19 free fermions in a floor plan of eight rectangles

· A · ·
B C D ·
E F G H

The lettered columns are 2, 2, 2 and 2 wide, and the rows, from the top, 1, 1 and 1 high. Spinless fermions fill the lowest 19 levels λₙ of the continuum −∇² in their union, which has hard walls. Bound each level and the total energy. Which particle numbers close a shell?

Bounds, including those on the gaps between levels, are rounded outwards (lower ones down, upper ones up). Gaps and percentages come from the printed bounds.

With area 16, the Li–Yau bound on the sum is 2π×19²/16 ≥ 141.7. Cutting the region into rectangles, and freeing each side that isn't entirely wall, lowers every level. A rectangle's levels are π² times the sum of (half-waves/length)² along x and y:

piece | size | hard on | levels/π²
ACF | 2×3 | bottom, top | 0 + (1/3)² = 1/9; (1/2)² + (1/3)² = 13/36; 0 + (2/3)² = 4/9; (1/2)² + (2/3)² = 25/36; 0 + 1 = 1; 1 + (1/3)² = 10/9; (1/2)² + 1 = 5/4; 1 + (2/3)² = 13/9; too high: 0 + (4/3)² = 16/9
BE | 2×2 | left, bottom, top | (1/4)² + (1/2)² = 5/16; (3/4)² + (1/2)² = 13/16; (1/4)² + 1 = 17/16; (3/4)² + 1 = 25/16; too high: (5/4)² + (1/2)² = 29/16
DG | 2×2 | bottom, top | 0 + (1/2)² = 1/4; (1/2)² + (1/2)² = 1/2; 0 + 1 = 1; (1/2)² + 1 = 5/4; 1 + (1/2)² = 5/4; too high: 1 + 1 = 2
H | 2×1 | right, bottom, top | (1/4)² + 1 = 17/16; (3/4)² + 1 = 25/16; too high: (5/4)² + 1 = 41/16

Hard partitions raise every level:

piece | size | levels/π²
A, H | 2×1 | (1/2)² + 1 = 5/4; 1 + 1 = 2; too high: (3/2)² + 1 = 13/4
BCDEFG | 6×2 | (1/6)² + (1/2)² = 5/18; (1/3)² + (1/2)² = 13/36; (1/2)² + (1/2)² = 1/2; (2/3)² + (1/2)² = 25/36; (5/6)² + (1/2)² = 17/18; (1/6)² + 1 = 37/36; (1/3)² + 1 = 10/9; (1/2)² + 1 = 5/4; 1 + (1/2)² = 5/4; (2/3)² + 1 = 13/9; (7/6)² + (1/2)² = 29/18; (5/6)² + 1 = 61/36; 1 + 1 = 2; (4/3)² + (1/2)² = 73/36; (1/6)² + (3/2)² = 41/18; too high: (1/3)² + (3/2)² = 85/36

Crouzeix–Raviart levels μₙ on triangles of diameter at most h give 1/λₙ ≤ 1/μₙ + (0.1893h)² (Liu). This proves λ₂₁ ≥ 22.1, which lets the Lehmann–Goerisch method turn 20 piecewise polynomial Ritz functions into lower bounds. Level by level, there are four lower bounds and two upper ones:

n | ≥ cut | ≥ enclosing 8×3 box | ≥ Liu | ≥ Lehmann | ≤ Ritz | ≤ partitioned
1 | 1.09 | 1.25 | 2.11 | 2.1353 | 2.1354 | 2.75
2 | 2.46 | 1.71 | 3.43 | 3.4517 | 3.4519 | 3.57
3 | 3.08 | 2.48 | 4.33 | 4.3655 | 4.3656 | 4.94
4 | 3.56 | 3.56 | 6.09 | 6.1490 | 6.1491 | 6.86
5 | 4.38 | 4.54 | 6.40 | 6.4634 | 6.4635 | 9.33
6 | 4.93 | 4.95 | 8.77 | 8.8910 | 8.8911 | 10.15
7 | 6.85 | 5.00 | 9.98 | 10.1402 | 10.1404 | 10.97
8 | 8.01 | 5.77 | 10.39 | 10.5254 | 10.5256 | 12.34
9 | 9.86 | 6.64 | 10.58 | 10.7347 | 10.7348 | 12.34
10 | 9.86 | 6.85 | 11.88 | 12.0406 | 12.0408 | 12.34
11 | 10.48 | 8.24 | 12.18 | 12.3370 | 12.3371 | 12.34
12 | 10.48 | 8.65 | 12.79 | 12.9788 | 12.9792 | 14.26
13 | 10.96 | 9.93 | 14.15 | 14.3886 | 14.3893 | 15.91
14 | 12.33 | 10.02 | 15.44 | 15.6811 | 15.6823 | 16.73
15 | 12.33 | 10.48 | 16.04 | 16.2879 | 16.2897 | 19.74
16 | 12.33 | 10.96 | 16.82 | 17.1128 | 17.1150 | 19.74
17 | 14.25 | 11.25 | 18.75 | 19.2224 | 19.2244 | 19.74
18 | 15.42 | 11.94 | 19.40 | 19.7306 | 19.7404 | 20.02
19 | 15.42 | 12.33 | 19.46 | 19.8726 | 19.8929 | 22.49

Below, bracketing sums the cut and partitioned columns, and the finer Liu row and the last row sum theirs. The other rows are separate runs. Rows with a polynomial degree use Lehmann–Goerisch and Ritz, on meshes that are plain or graded towards the re-entrant corners. Liu's totals are compared with the last upper bound.

method | size | total ≥ | total ≤ | gap/upper | time
bracketing | 4 and 3 pieces | 168 | 247 | 32% | –
Liu, h = 0.56 | 266 edges | 178.8 | – | 20% | 80 ms
Liu, h = 0.14 | 4520 edges | 218.9 | – | 1.6% | 0.7 s
degree 2 | 75 functions | no bound, as Ritz value 20 is 26.72 | 255.0 | – | 6 ms
degree 3 | 184 functions | no bound, as Ritz value 20 is 22.24 | 225.3 | – | 9 ms
degree 3, graded | 490 functions | 197 | 225 | 12% | 40 ms
degree 5, graded | 2286 functions | 222.508 | 222.549 | 0.018% | 0.2 s

With λ₂₀ ≥ 21.4954, the lower bounds' mean spacing is 1.02. The widest proved gaps follow five particles (at least 2.42, or 2.4 spacings), 16 particles (at least 2.10, or 2.1 spacings) and three particles (at least 1.78, or 1.7 spacings). Even the narrowest, after 18 particles, is at least 0.13, so all 19 levels are simple.